Bazley's projection for a perturbed oscillator in two dimensions

(a) A particle in two dimensions has H = −∇² + V with V = V₀ + P, V₀ = r²/4 and P = 6/r⁴ (ħ²/2m = 1). E₀ is its lowest energy with angular momentum ℓ = 1. Bound E₀ from below using only matrix elements of 1/P.
(b) As in (a), with V₀ = r².

Bounds are rounded outwards (lower ones down, upper ones up). Gaps and percentages come from the rounded numbers as printed.

(a) Writing ψ = re^(iθ)f(r) makes f a radial function in 4 dimensions, with ∇²f = f″ + 3f′/r and weight r³.

With V₀ alone the levels are eₙ = (1/2)(4n + 4), so E₀ ≥ 2. As P > 0, Cauchy–Schwarz gives P ≥ Σ|φᵢ⟩(M⁻¹)ᵢⱼ⟨φⱼ| over the first few eigenfunctions, with Mᵢⱼ = (φᵢ, φⱼ/P). This leaves all other levels unmoved. Here 1/P = r⁴/6. In units of ‖φ₀‖², integrals are averages over e^(−r²/2), with ⟨rⁿ⁺²⟩/⟨rⁿ⟩ = n + 4.

Start with φ₀ = e^(−r²/4):
  M₀₀ = ⟨r⁴/6⟩ = 4
The lowest level moves to 2 + 1/4 = 9/4, which is under e₁ = 4 and so bounds E₀.

Add φ₁ = (1 − r²/4)e^(−r²/4), of energy 4 and squared norm 1/2:
  M₀₁ = ⟨r⁴/6 − r⁶/24⟩ = 4 − 8 = −4
  M₁₁ = ⟨r⁴/6 − r⁶/12 + r⁸/96⟩ = 4 − 16 + 20 = 8
On this span the operator is diag(e) + M⁻¹diag(‖φ‖²) = [[5/2, 1/8], [1/4, 33/8]]. Its characteristic equation 32E² − 212E + 329 = 0 has no root below 2.48, which is under e₂ = 6 and so bounds E₀.

Add φ₂ = (1 − r²/2 + r⁴/24)e^(−r²/4), of energy 6 and squared norm 1/3:
  M₀₂ = ⟨r⁴/6 − r⁶/12 + r⁸/144⟩ = 4 − 16 + 40/3 = 4/3
  M₁₂ = ⟨r⁴/6 − r⁶/8 + r⁸/36 − r¹⁰/576⟩ = 4 − 24 + 160/3 − 40 = −20/3
  M₂₂ = ⟨r⁴/6 − r⁶/6 + r⁸/18 − r¹⁰/144 + r¹²/3456⟩ = 4 − 32 + 320/3 − 160 + 280/3 = 12
On this span the operator is diag(e) + M⁻¹diag(‖φ‖²) = [[109/40, 11/40, 3/40], [11/20, 173/40, 1/10], [9/40, 3/20, 243/40]]. Its characteristic equation 1280E³ − 16800E² + 69672E − 90339 = 0 has no root below 2.63, which is under e₃ = 8 and so bounds E₀.

Upper bound. Take f = r²φ with φ = e^(−r²/3). Averaging over the normalized φ², ⟨rⁿ⁺²⟩/⟨rⁿ⟩ = 3(n + 4)/4, so ⟨r²⟩ = 3, ⟨r⁴⟩ = 27/2 and ⟨r⁶⟩ = 81. Then
  norm = ⟨r⁴⟩ = 27/2
  kinetic = ⟨4r⁶/9 − 8r⁴/3 + 4r²⟩ = 36 − 36 + 12 = 12
  potential = ⟨r⁶/4 + 6⟩ = 81/4 + 6 = 105/4
and E₀ ≤ (12 + 105/4)/(27/2) = 17/6 < 2.834.

So 2.630 ≤ E₀ ≤ 2.834, a gap of 25% of the shift that P causes (0.810). Numerically (uncertified) E₀ ≈ 2.8095. On the same scale the lower bounds 2.000, 2.250, 2.480 and 2.630 miss it by 100%, 69%, 41% and 22%, and the upper by 3.0%.

(b) With V₀ alone the levels are eₙ = 4n + 4, so E₀ ≥ 4. Here 1/P = r⁴/6. In units of ‖φ₀‖², integrals are averages over e^(−r²), with ⟨rⁿ⁺²⟩/⟨rⁿ⟩ = (n + 4)/2.

Start with φ₀ = e^(−r²/2):
  M₀₀ = ⟨r⁴/6⟩ = 1
The lowest level moves to 4 + 1 = 5, which is under e₁ = 8 and so bounds E₀.

Add φ₁ = (1 − r²/2)e^(−r²/2), of energy 8 and squared norm 1/2:
  M₀₁ = ⟨r⁴/6 − r⁶/12⟩ = 1 − 2 = −1
  M₁₁ = ⟨r⁴/6 − r⁶/6 + r⁸/24⟩ = 1 − 4 + 5 = 2
On this span the operator is diag(e) + M⁻¹diag(‖φ‖²) = [[6, 1/2], [1, 17/2]]. Its characteristic equation 2E² − 29E + 101 = 0 has no root below 5.81, which is under e₂ = 12 and so bounds E₀.

Add φ₂ = (1 − r² + r⁴/6)e^(−r²/2), of energy 12 and squared norm 1/3:
  M₀₂ = ⟨r⁴/6 − r⁶/6 + r⁸/36⟩ = 1 − 4 + 10/3 = 1/3
  M₁₂ = ⟨r⁴/6 − r⁶/4 + r⁸/9 − r¹⁰/72⟩ = 1 − 6 + 40/3 − 10 = −5/3
  M₂₂ = ⟨r⁴/6 − r⁶/3 + 2r⁸/9 − r¹⁰/18 + r¹²/216⟩ = 1 − 8 + 80/3 − 40 + 70/3 = 3
On this span the operator is diag(e) + M⁻¹diag(‖φ‖²) = [[69/10, 11/10, 3/10], [11/5, 93/10, 2/5], [9/10, 3/5, 123/10]]. Its characteristic equation 20E³ − 570E² + 5210E − 15123 = 0 has no root below 6.12, which is under e₃ = 16 and so bounds E₀.

Upper bound. Take f = (r² + 2r⁴/5)φ with φ = e^(−7r²/10). Averaging over the normalized φ², ⟨rⁿ⁺²⟩/⟨rⁿ⟩ = 5(n + 4)/14, so ⟨r²⟩ = 10/7, ⟨r⁴⟩ = 150/49, ⟨r⁶⟩ = 3000/343, ⟨r⁸⟩ = 75000/2401 and ⟨r¹⁰⟩ = 2250000/16807. Then
  norm = ⟨4r⁸/25 + 4r⁶/5 + r⁴⟩ = 12000/2401 + 2400/343 + 150/49 = 36150/2401
  kinetic = ⟨196r¹⁰/625 − 28r⁸/125 − 11r⁶/5 + 4r⁴/5 + 4r²⟩ = 14400/343 − 2400/343 − 6600/343 + 120/49 + 40/7 = 8200/343
  potential = ⟨4r¹⁰/25 + 4r⁸/5 + r⁶ + 24r⁴/25 + 24r²/5 + 6⟩ = 360000/16807 + 60000/2401 + 3000/343 + 144/49 + 48/7 + 6 = 1192482/16807
and E₀ ≤ (8200/343 + 1192482/16807)/(36150/2401) < 6.301.

So 6.120 ≤ E₀ ≤ 6.301, a gap of 8.0% of the shift that P causes (2.25). Numerically (uncertified) E₀ ≈ 6.2535. On the same scale the lower bounds 4.000, 5.000, 5.810 and 6.120 miss it by 100%, 56%, 20% and 5.9%, and the upper by 2.1%.